Barta's bound for the XY model on a 20-site fragment of the honeycomb lattice

For 20 spins 1/2, H = Σ (SᵢˣSⱼˣ + SᵢʸSⱼʸ) over 23 bonds: 1–2, 2–3, 2–4, 3–5, 4–6, 5–7, 6–7, 6–8, 7–9, 8–10, 9–11, 10–11, 10–12, 11–13, 12–14, 13–15, 14–15, 14–16, 15–17, 16–18, 17–19, 18–19, 18–20. Bound the lowest energy E with total Sᶻ = 0, and the step from E to the lowest energy with Sᶻ = 1.

Bounds are rounded outwards (lower ones down, upper ones up) unless marked “about”, and the stars' minima are rounded down. Errors and the step's range come from the printed bounds.

Rotating the sublattice {2,5,6,9,10,13,14,17,18} by π about z (Marshall) makes every exchange element −1/2, so E ≥ min Hψ/ψ for any ψ > 0 on the 184,756 configurations with 10 spins down. If a counts antiparallel bonds, ψ = 1 has Hψ/ψ = −0.5a. As a is at most 22 and averages 23×2×10×10/(20×19) = 230/19, −11 ≤ E ≤ −6.052.

Take ψ = tᵃ with t = 1.18. Exchanging an antiparallel bond's spins adds −½t^(the change in a) to the diagonal energy. The worst configuration at each a:
a | configurations | down spins of the worst | Hψ/ψ
22 | 4 | {1,2,5,6,9,10,13,14,17,18} | −½(2t⁻¹ + 3t⁻² + 14t⁻³ + 3t⁻⁴) ≥ −6.959
21 | 32 | {1,4,5,6,9,10,13,14,17,18} | −½(t + 2 + t⁻¹ + 3t⁻² + 12t⁻³ + 2t⁻⁴) ≥ −7.259
20 | 72 | {2,4,5,8,9,10,13,14,17,18} | −½(2t + 1 + 4t⁻¹ + 4t⁻² + 8t⁻³ + t⁻⁴) ≥ −7.504
19 | 356 | {2,4,5,8,9,12,13,14,17,18} | −½(2t + 1 + 8t⁻¹ + 4t⁻² + 4t⁻³) ≥ −7.724
18 | 1322 | {2,4,5,8,9,12,13,16,17,18} | −½(2t + 2 + 12t⁻¹ + 2t⁻²) ≥ −7.983
17 | 3520 | {2,3,6,8,9,12,13,16,17,18} | −½(t² + 2t + 3 + 10t⁻¹ + t⁻²) ≥ −7.973
16 | 8018 | {2,3,6,8,9,12,13,14,18,19} | −½(2t² + 2t + 4 + 8t⁻¹) ≥ −7.963
15 | 15,184 | {1,4,5,6,11,12,13,14,18,19} | −½(t² + 5t + 6 + 3t⁻¹) ≥ −7.918
14 | 23,108 | {1,5,6,7,10,12,13,15,18,19} | −½(t³ + 2t² + 4t + 4 + 3t⁻¹) ≥ −7.846
13 | 28,864 | {1,4,5,7,10,11,12,13,18,19} | −½(3t³ + 2t² + 2t + 3 + 3t⁻¹) ≥ −7.809
12 | 30,402 | {2,3,4,8,9,10,11,16,17,18} | −½(4t³ + 2t² + 3t + 1 + t⁻¹ + t⁻²) ≥ −7.732
11 | 27,528 | {2,3,4,9,10,11,12,16,17,19} | −½(5t³ + 2t² + 2t + 2t⁻¹) ≥ −7.528
10 | 21,340 | {1,5,6,7,8,13,14,15,16,18} | −½(6t³ + 2t² + t + 1) ≥ −7.412
9 | 13,808 | {1,5…9,14,15,16,17} | −½(6t³ + 3t²) ≥ −7.018
8 | 7062 | {1,2,4,6,7,9,12,14,15,17} | −½(7t³ + t²) ≥ −6.447
7 | 2928 | {1,2,3,4,9,10,11,12,14,16} | −½(t⁴ + 5t³ + t²) ≥ −5.774
6 | 870 | {1,2,4,6,7,9,11,13,15,17} | −½(2t⁴ + 3t³ + t²) ≥ −5.100
5 | 272 | {1,2,3,4,6,8,10,12,14,16} | −½(3t⁴ + t³ + t²) ≥ −4.426
4 | 54 | {1,2,4,6…12} | −½(4t³) ≥ −3.287
3 | 12 | {1…8,10,12} | −½(t⁴ + 2t³) ≥ −2.613
So E ≥ −7.983. Raising t worsens the row a = 16, and lowering it a = 18. Numerically, those values of a hold 18% and 7.2% of the true state's weight.

For comparison, a star of d bonds with Sᶻ = m has its lowest level at −Δ/4 − ½√((d+1)²/4 + (Δ² − 1)m²) if |m| ≤ (d − 1)/2, where Δ = 0 is the zz coupling. Its polarized states, at Δd/4, lie higher. H is the sum of the stars of 2 and 3 bonds around {2,5,6,9,10,13,14,17,18}, with the minima −½√(1.5² − 1×0.5²) and −4/4, so E ≥ −4×0.708 − 5×1 = −7.832.

The eigenvector certifies −6.94605 ≤ E ≤ −6.94604. Barta's and Rayleigh's bounds, each optimized, with parameters counted after symmetry and errors relative to that upper end:
  tᵃ (1 parameter, 0.4 s): −7.965 (15%) and −6.738 (3.0%)
  a factor per bond (12 parameters, 0.9 s): −7.792 (12%) and −6.771 (2.5%)
  + pairs at distance 2 (30 parameters, 2 s): −7.337 (5.6%) and −6.883 (0.91%)
  + all pairs (89 parameters, 18 s): −7.105 (2.3%) and −6.9398 (0.090%)
Rayleigh's best t is about 1.267, and at its unrounded value Barta's bound is about −8.8.

With 9 spins down, such functions give [−7.061, −6.8755]. So by them alone the step lies between −7.061 + 6.9398 = −0.1212 and −6.8755 + 7.105 = 0.2295, which doesn't even show its sign. That sector's eigenvector certifies [−6.88243, −6.88242], and the two eigenvectors narrow the difference to [0.06361, 0.06363].